Confining the equilibrium size of ²Σ⁺ in three electrons on charges 1/2, 3/2, 1/2 and 1/2 (line)

Three electrons move in the continuum around fixed point charges: X(1), X(2), X(3) and X(4) lie on a line in that order, with spacing R. In atomic units Ĥ = h₁ + h₂ + h₃ + 1/r₁₂ + 1/r₁₃ + 1/r₂₃ + C/R, with h = −∇²/2 − (1/2)/r_X(1) − (3/2)/r_X(2) − (1/2)/r_X(3) − (1/2)/r_X(4). Here C/R is the centres' exact repulsion, so C is (1/4)/1 + 2·(3/4)/1 + (1/4)/2 + (3/4)/2 + (1/4)/3 ≈ 2.333. The point group is C∞v, of whose rotations about the z axis only multiples of 45° are used to sort the states. E(R) is the lowest level in ²Σ⁺ (totally symmetric). Where is its minimum, with the shape held fixed?

Bounds are rounded outwards (lower ones down, upper ones up), C is rounded down in the bound for small R, and each chord's constant term comes from its rounded slope. Gaps and the percentage come from the printed numbers, and the gaps are rounded up.

At each size, h is replaced by certified lower bounds on its levels, and 1/r₁₂ by the smaller (Q r₁₂ Q)⁻¹ on a set Q of orbital pairs. That is Bazley's lower bound on E, and it also gives a ρ below the next level. A normalized ψ of K correlated Gaussians gives the upper bound λ, with residual r = (Ĥ − λ)ψ. For a shift c that makes Ĥ + c positive, (Ĥ − E)(Ĥ − ρ)/(Ĥ + c) ≥ 0. This weighted form of Temple's inequality puts E within the gap μ(ρ + c)/(ρ − λ) of λ, for a certified μ ≥ ⟨r|(Ĥ + c)⁻¹|r⟩, rounded up far enough to cover the rounding of λ. An uncertified scan with a small basis locates the well and guides the choice of sizes. At R = 1.99, where ρ = −1.790 and c = 9.128:

K | λ | weighted gap
16 | −1.812 | 0.0246·7.338/0.022 ≤ 8.206
32 | −1.821 | 0.00959·7.338/0.031 ≤ 2.271
64 | −1.825 | 0.00322·7.338/0.035 ≤ 0.676
128 | −1.826 | 0.000949·7.338/0.036 ≤ 0.194
256 | −1.8267 | 0.000225·7.338/0.0367 ≤ 0.0450

The well's lowest upper bound is U = −1.8267, at R = 1.99. Other sizes, each with its own c, can do with fewer Gaussians where they lie well above that:

R | Bazley | ρ | K | λ | weighted gap | best lower bound L | seconds
0.4 | 0.3243 | 0.324 | 16 | 0.438 | no bound | 0.3243 | 23
0.85 | −1.4782 | −1.456 | 64 | −1.426 | no bound | −1.4782 | 30
1.3 | −1.8066 | −1.739 | 256 | −1.754 | 0.000335·7.667/0.015 ≤ 0.172 | −1.8066 | 180
1.99 | −1.8654 | −1.790 | 256 | −1.8267 | 0.000225·7.338/0.0367 ≤ 0.0450 | −1.8654 | 160
3.7 | −1.8254 | −1.827 | 64 | −1.762 | no bound | −1.8254 | 22
4 | −1.8139 | −1.815 | 64 | −1.751 | no bound | −1.8139 | 22
4.25 | −1.8113 | −1.812 | 64 | −1.743 | no bound | −1.8113 | 22
5 | −1.7941 | −1.795 | 64 | −1.721 | no bound | −1.7941 | 25
5.5 | −1.7841 | −1.785 | 64 | −1.709 | no bound | −1.7841 | 24
7.8 | −1.7513 | −1.752 | 64 | −1.670 | no bound | −1.7513 | 35
11.5 | −1.7218 | −1.723 | 64 | −1.641 | no bound | −1.7218 | 25

Scaling lengths by R turns R²Ĥ into a kinetic energy plus R times a fixed potential, so R²E is concave and lies above its chords. Between sizes a and b, R²(E − U) is therefore at least its own chord less |U|(R − a)(b − R). Give each size with L > U the reach w = R√((L − U)/|U|), rounded down. By Cauchy–Schwarz, E stays above U between two sizes whose reaches add up to more than the step between them:

R | L − U | w | w + next w, against the step
0.4 | 2.1510 | 0.434 | 0.805 > 0.45
0.85 | 0.3485 | 0.371 | 0.507 > 0.45
1.3 | 0.0201 | 0.136 | —
1.99 | −0.0387 | no reach | —
3.7 | 0.0013 | 0.0987 | 0.4327 > 0.3
4 | 0.0128 | 0.334 | 0.724 > 0.25
4.25 | 0.0154 | 0.39 | 1.057 > 0.75
5 | 0.0326 | 0.667 | 1.506 > 0.5
5.5 | 0.0426 | 0.839 | 2.419 > 2.3
7.8 | 0.0754 | 1.58 | 4.33 > 3.7
11.5 | 0.1049 | 2.75 | —

For small R, uniting the centres and dropping the electrons' repulsion (each at least a 1s level, charge 3) gives E ≥ −13.5 + 2.3333/R, which is at least 9.83 up to R = 0.1. Its reach there is 0.252, and 0.686 > 0.3 joins it to R = 0.4. Over R ≤ 11.5, then, E is lowest between R = 1.3 and 3.7 (±48%), which proves a local minimum. The chords there, rounded down to R²E ≥ 5.1124 − 6.2812R and 13.0976 − 10.2939R, keep E above −1.930 and −2.023, so that minimum is in [−2.023, −1.8267]. Reaching R = 11.5 from there costs at least 0.1049.